A strict-correlation bound on the ground state of three electrons hopping on 8 sites of a triangular lattice

A finite lattice model has three spin-polarized electrons, at most one per site. Along two unit vectors at 60°, the sites are A (2,0), B (2,1), C (0,2), D (1,2), E (2,2), F (3,2), G (0,3), H (2,3):

    A
     B
  C D E F
   G   H

The Coulomb pair energy 60/r is rounded to w = 60, 35, 30, 23, 20 at squared distances r² = 1, 3, 4, 7, 9. An attraction −w to A (−90 on the site itself) gives the rounded site energies v = A −90, B −60, C −30, D −35, E −30, F −23, G −23, H −20. With n_i counting the particles on site i, the Hamiltonian is Ĥ = T + Σ v_i n_i + W, where W is the total repulsion and T hops with amplitude −t = −20 along the bonds AB, BD, BE, CD, CG, DE, DG, EF, EH, FH. E₀ is its lowest eigenvalue.

Bounds are rounded outwards (lower ones down, upper ones up). Gaps come from the printed numbers.

The pair energies are
   B  C  D  E  F  G  H
A 60 30 35 30 23 23 20
B    35 60 60 35 30 30
C       60 30 20 60 23
D          60 30 60 35
E             60 35 60
F                23 60
G                   30

Upper bounds. Without hopping, the best configuration (list of occupied sites) is ACF, with repulsion 30 + 23 + 20 = 73 and site energy −143, so E₀ ≤ −70. A trial vector from diagonalizing 56 states gives E₀ ≤ −152.73, with ⟨n⟩ = A 0.91, B 0.15, C 0.37, D 0.28, E 0.28, F 0.37, G 0.32, H 0.32. Gaps are relative to the 82.73 that hopping gains.

Lower bounds. For any potential u, Ĥ = (T + Σ (v_i + u_i) n_i) + (W − Σ u_i n_i). The first part describes free fermions, and is at least the sum of its lowest filled levels, which are rounded down here. The second is classical, and is at least its minimum over the 56 configurations.
1. Take u = 0. The filled levels sum to −105.62 − 83.17 − 60.76 = −249.55. The classical minimum is 69, at AFG. So E₀ ≥ −180.55 (gap 34%).
2. Take u = −v, which leaves bare hopping. The filled levels sum to −57.33 − 34.65 − 20.00 = −111.98. The classical minimum is 73 − 143 = −70, at ACF. So E₀ ≥ −181.98 (gap 35%).
3. Take the mean field of the trial occupations, Σ_{j≠i} w_ij ⟨n_j⟩, rounded and shifted: u = (0, 72, 31, 60, 56, 24, 31, 29). The filled levels sum to −94.12 − 40.18 − 26.62 = −160.92. The classical minimum is 88 − 132 = −44, at BCH. So E₀ ≥ −204.92 (gap 63%).
4. Maximize over u, which is Kohn–Sham theory with the strictly correlated functional, and round: u = (29, 44, 7, 24, 19, 0, 5, 2). The filled levels sum to −76.46 − 62.75 − 53.44 = −192.65. The classical minimum is 113 − 78 = 35, at ABG (tied with ABH, ACE, ACH, ADF, ADH, AEG, AFG and BCH). So E₀ ≥ −157.65 (gap 5.9%).

Before u is rounded, mixtures of the free ground states and of the classical minima share one density, A 0.87, B 0.20, C 0.35, D 0.32, E 0.32, F 0.35, G 0.30, H 0.30 (uncertified; rounding makes them total 3.01). The determinant of the filled levels is itself a trial state, with energy at most −151.3. The gap of 4.92 has two sources: the trial vector lies 1.03 above step 4's sum of levels and 3.89 above its classical minimum. Eight of the vector's likeliest configurations are
configuration | repulsion W | Σu | W − Σu above its minimum | probability
ACF | 30 + 23 + 20 = 73 | 36 | 2 | 0.111
ACE | 30 + 30 + 30 = 90 | 55 | 0 | 0.101
ADF | 35 + 23 + 30 = 88 | 53 | 0 | 0.100
ACH | 30 + 20 + 23 = 73 | 38 | 0 | 0.098
AFG | 23 + 23 + 23 = 69 | 34 | 0 | 0.097
ADH | 35 + 20 + 35 = 90 | 55 | 0 | 0.086
AEG | 30 + 23 + 35 = 88 | 53 | 0 | 0.086
AGH | 23 + 20 + 30 = 73 | 36 | 2 | 0.080

Changing the hopping, with u optimized anew and each gap relative to that hopping's gain:
t | E₀ ≥, with u = 0 | E₀ ≥, best u | E₀ ≤ | gap
1 | −116.6 | −70.9362 | −70.9020 | 3.8%
3 | −119.7 | −76.89 | −76.22 | 11%
10 | −137.9 | −107.94 | −104.99 | 8.4%
20 | −180.6 | −157.65 | −152.73 | 5.9%
30 | −231.7 | −209.88 | −203.31 | 4.9%
100 | −614.8 | −590.84 | −581.59 | 1.8%